Stability against breakup of charges (+5, −1, −2, −1, −1) of masses (10, 3, 2, 1.5, 1) in a plane

Five point charges move in a continuous plane, with H = Σ pᵢ²/2mᵢ + Σᵢ<ⱼ qᵢqⱼ/rᵢⱼ and ħ = 1. Particles 1 to 5 have charges +5, −1, −2, −1, −1 and masses 10, 3, 2, 1.5, 1. E is the bottom of the spectrum, at zero total momentum. Labels such as 12 name groups of particles. Is there a bound state, and by how much?

All bounds are rounded outwards (lower ones down, upper ones up). Percentages come from the printed numbers and, except the first trial function's, are rounded down.

By the HVZ theorem the continuum starts at the lowest breakup into two fragments. A trial energy proves binding only against lower bounds on those. A fragment with no attraction counts as 0, and a pair with attraction −g/r and ν = 1/mᵢ + 1/mⱼ has −2g²/ν. Triples are bounded below by a verified local energy (Barta) or by their pairs, and quadruples by a splitting into triples. Upper bounds come from Gaussians or from their own breakups. Rounded outwards:
12: g = 5, ν = 13/30, energy [−115.39, −115.38]
13: g = 10, ν = 0.6, energy [−333.34, −333.33]
14: g = 5, ν = 23/30, energy [−65.22, −65.21]
15: g = 5, ν = 1.1, energy [−45.46, −45.45]
123: [−391.99, −390.91], at least 17% below its pair 13
124: [−162.95, −162.55], at least 40% below its pair 12
125: [−147.31, −146.99], at least 27% below its pair 12
134: [−361.94, −361.14], at least 8.3% below its pair 13
135: [−352.38, −351.51], at least 5.4% below its pair 13
145: [−98.99, −98.76], at least 51% below its pair 14
1234: [−409.46, −406.17]
1235: [−402.32, −400.06]
1245: [−185.19, −183.95]
1345: [−373.92, −371.60]

The breakups are:
fragments | their charges | energy
1234 + 5 | +1, −1 | [−409.46, −406.17]
1235 + 4 | +1, −1 | [−402.32, −400.06]
123 + 45 | +2, −2 | [−391.99, −390.91]
1345 + 2 | +1, −1 | [−373.92, −371.60]
134 + 25 | +2, −2 | [−361.94, −361.14]
135 + 24 | +2, −2 | [−352.38, −351.51]
245 + 13 | −3, +3 | [−333.34, −333.33]
1245 + 3 | +2, −2 | [−185.19, −183.95]
124 + 35 | +3, −3 | [−162.95, −162.55]
125 + 34 | +3, −3 | [−147.31, −146.99]
345 + 12 | −4, +4 | [−115.39, −115.38]
145 + 23 | +3, −3 | [−98.99, −98.76]
235 + 14 | −4, +4 | [−65.22, −65.21]
234 + 15 | −4, +4 | [−45.46, −45.45]
2345 + 1 | −5, +5 | 0
The lowest is 1234 + 5. If the lowest breakup has oppositely charged fragments, their 1/r tail binds them. Here every breakup is of that type. So the system is bound whatever a trial function gives.

A first trial function is exp(−Σ aᵢⱼrᵢⱼ²), with a₁₂ = 100, a₁₃ = 420, a₁₄ = 13, a₁₅ = 2.0 and the rest zero. Its kinetic energy is Σaν ≈ (100 × 13/30 + 420 × 0.6 + 13 × 23/30 + 2.0 × 1.1) ≈ 308. Each ⟨1/r⟩ is √(2π/Ω), where Ω is the pair's resistance in a network of conductances aᵢⱼ: Ω₁₂ = 0.01000, Ω₁₃ = 0.002381, Ω₁₄ = 0.07692, Ω₁₅ = 0.5000, Ω₂₃ = 0.01238, Ω₂₄ = 0.08692, Ω₂₅ = 0.5100, Ω₃₄ = 0.07930, Ω₃₅ = 0.5024, Ω₄₅ = 0.5769. The potential energy is −5 × 25.07 − 10 × 51.37 − 5 × 9.038 − 5 × 3.545 + 2 × 22.53 + 8.502 + 3.510 + 2 × 8.901 + 2 × 3.536 + 3.300 ≈ −617. The total, about −309, is 25% short of −409.46.

Sums of such Gaussians, with every aᵢⱼ locally optimized as a random search adds terms, under a growing cap on their widths, give in ball arithmetic the upper bounds U. Margins are relative, and rounded down.
Gaussians | U | margin below −409.46 | below −406.17 (no proof) | seconds
1 | −309 | −24.6% | −24.0% | 0.03
4 | −390 | −4.76% | −3.99% | 0.2
12 | −403 | −1.58% | −0.781% | 0.7
35 | −408.13 | −0.325% | 0.482% | 1.8
100 | −409.52 | 0.0146% | 0.824% | 4.8
300 | −409.82 | 0.0879% | 0.898% | 22

U first passes −409.46 with 100 Gaussians. The system is bound, by at least 0.360. A separate splitting of H into triples gives E ≥ −415.2, so the binding energy is at most 9.03.

In the last trial state (⟨1/r⟩ is rounded so as to raise the energy, and ⟨r⟩ is uncertified):
pairs | qᵢqⱼ | ⟨1/r⟩ | ⟨r⟩ | ⟨r⟩ of the pair alone
12 | −5 | 36.250 | 0.0589 | 0.0433
13 | −10 | 64.314 | 0.0316 | 0.0300
14 | −5 | 14.349 | 0.155 | 0.0767
15 | −5 | 6.9482 | 0.325 | 0.110
23 | +2 | 25.763 | 0.0685 | –
24 | +1 | 11.004 | 0.169 | –
25 | +1 | 6.0823 | 0.333 | –
34 | +2 | 12.458 | 0.159 | –
35 | +2 | 6.4948 | 0.328 | –
45 | +1 | 4.7221 | 0.378 | –